The mixture A₄B₄C₂ in a two-dimensional trap, with Coulomb forces

Four bosons A of mass 4, four bosons B of mass 2 and two bosons C of mass 1 move in ℝ², each with p²/2m + ½mx² (ħ = ω = 1). A pair at distance r has V = 0.9/r for AA, V = 0.3/r for AB, V = 0.9/r for AC, V = 0.1/r for BB, V = 0.3/r for BC and V = 0.9/r for CC. E is the ground-state energy.

Bounds, including those on the pairs' levels, are rounded outwards (lower ones down, upper ones up). The gap and its percentage come from the printed numbers.

The total mass is 16 + 8 + 2 = 26. Post's identity makes H − 1 a sum of pair terms ½wp² + ½kr² + V, with k = mm′/26 and w = (m + m′)²/(26mm′). Bazley's projection certifies their levels.
pair | number | k | w | √(wk) | first order | level ≥
AA | 6 | 8/13 | 2/13 | 0.3077 | 0.3077 + 2.2560 | 1.4517
AB | 16 | 4/13 | 9/52 | 0.2308 | 0.2308 + 0.6140 | 0.6457
AC | 8 | 2/13 | 25/104 | 0.1923 | 0.1923 + 1.4268 | 0.9132
BB | 6 | 2/13 | 2/13 | 0.1538 | 0.1538 + 0.1772 | 0.2971
BC | 8 | 1/13 | 9/52 | 0.1154 | 0.1154 + 0.4342 | 0.3829
CC | 1 | 1/26 | 2/13 | 0.07692 | 0.0769 + 1.1280 | 0.5380
So E ≥ 1 + 6 × 1.4517 + 16 × 0.6457 + 8 × 0.9132 + 6 × 0.2971 + 8 × 0.3829 + 0.5380 = 32.7308.

The internal kinetic energy of A₄, B₄ and C₂ can be reshared, since any normalized mix of pᵢ − P/N, pⱼ − P′/N′ and two species' relative momentum is conjugate to r, with P and P′ their total momenta. A share s from N bosons of total mass M gives like pairs w = 4s/M, and n unlike pairs √w = Σ√(s(N − 1)²/Mn) + √((M + M′)²/26MM′n). A gives 0.636 (was 8/13) to AA, 0.284 (was 4/13) to AB and 0.08 (was 1/13) to AC; B gives 0.621 (was 8/13) to AB, 0.298 (was 4/13) to BB and 0.081 (was 1/13) to BC; C gives 0.626 (was 8/13) to AC, 0.293 (was 4/13) to BC and 0.081 (was 1/13) to CC (1.3 s to optimize).
pair | w, rounded down | √(wk) | first order | level ≥
AA | 0.636 × 1/4 ≥ 0.15900 | 0.3128 | 0.3128 + 2.2375 | 1.4559
AB | [√(0.284 × 9/256) + √(0.621 × 9/128) + √(9/832)]² ≥ 0.17047 | 0.2290 | 0.2290 + 0.6163 | 0.6444
AC | [√(0.08 × 9/128) + √(0.626 × 1/16) + √(81/1664)]² ≥ 0.24347 | 0.1935 | 0.1935 + 1.4223 | 0.9142
BB | 0.298 × 1/2 ≥ 0.14900 | 0.1514 | 0.1514 + 0.1787 | 0.2952
BC | [√(0.081 × 9/64) + √(0.293 × 1/16) + √(25/832)]² ≥ 0.17255 | 0.1152 | 0.1152 + 0.4345 | 0.3828
CC | 0.081 × 2 ≥ 0.16200 | 0.07894 | 0.0789 + 1.1135 | 0.5397
Now E ≥ 1 + 6 × 1.4559 + 16 × 0.6444 + 8 × 0.9142 + 6 × 0.2952 + 8 × 0.3828 + 0.5397 = 32.7327.

From above take exp(−½Σar²), with a = 0.099 for AA, 0.15 for AB, 0.03 for AC, 0.11 for BB, 0.044 for BC and −0.034 for CC. A pair has ⟨r²⟩ = R and ⟨1/r⟩ = √(π/R), where R is its resistance in a network of conductances a. Modes within A have stiffness 4 × 0.099 + 4 × 0.15 + 2 × 0.03 = 1.056, within B have stiffness 4 × 0.15 + 4 × 0.11 + 2 × 0.044 = 1.128 and within C have stiffness 4 × 0.03 + 4 × 0.044 − 2 × 0.034 = 0.228. Energies are rounded up.
pair | R | (1/2)a(1/m + 1/m′) | (1/2)kR | ⟨V⟩ | all such pairs
AA | 2/1.056 ≈ 1.894 | 0.0248 | 0.5828 | 1.1592 | 10.6008
AB | (3/4)/1.056 + (3/4)/1.128 + 1/2.543 ≈ 1.7684 | 0.0563 | 0.2721 | 0.3999 | 11.6528
AC | (3/4)/1.056 + (1/2)/0.228 + 1/0.5470 ≈ 4.7314 | 0.0188 | 0.3640 | 0.7334 | 8.9296
BB | 2/1.128 ≈ 1.773 | 0.0550 | 0.1364 | 0.1332 | 1.9476
BC | (3/4)/1.128 + (1/2)/0.228 + 1/0.5702 ≈ 4.612 | 0.0330 | 0.1774 | 0.2477 | 3.6648
CC | 2/0.228 ≈ 8.772 | −0.0340 | 0.1687 | 0.5387 | 0.6734
With the centre of mass, E ≤ 38.4690.

So 32.7327 ≤ E ≤ 38.4690. The gap 5.7363 is 25% of the trial state's Σ|⟨V⟩| = 22.5, and resharing gained little. Gaussians of the unrounded widths overshoot the reshared levels by totals of 1.9685 for AA, 1.2128 for AB, 1.6714 for AC, 0.0985 for BB, 0.4881 for BC and 0.1769 for CC, leaving 0.1201 for the trial state's extra kinetic energy and rounding.

Scaling every V gives:
V for AB | A's share to AB | Post | reshared | upper
0.06/r | 0.341 | 16.565 | 16.569 | 17.241
1.2/r | 0.302 | 69.667 | 69.667 | 91.244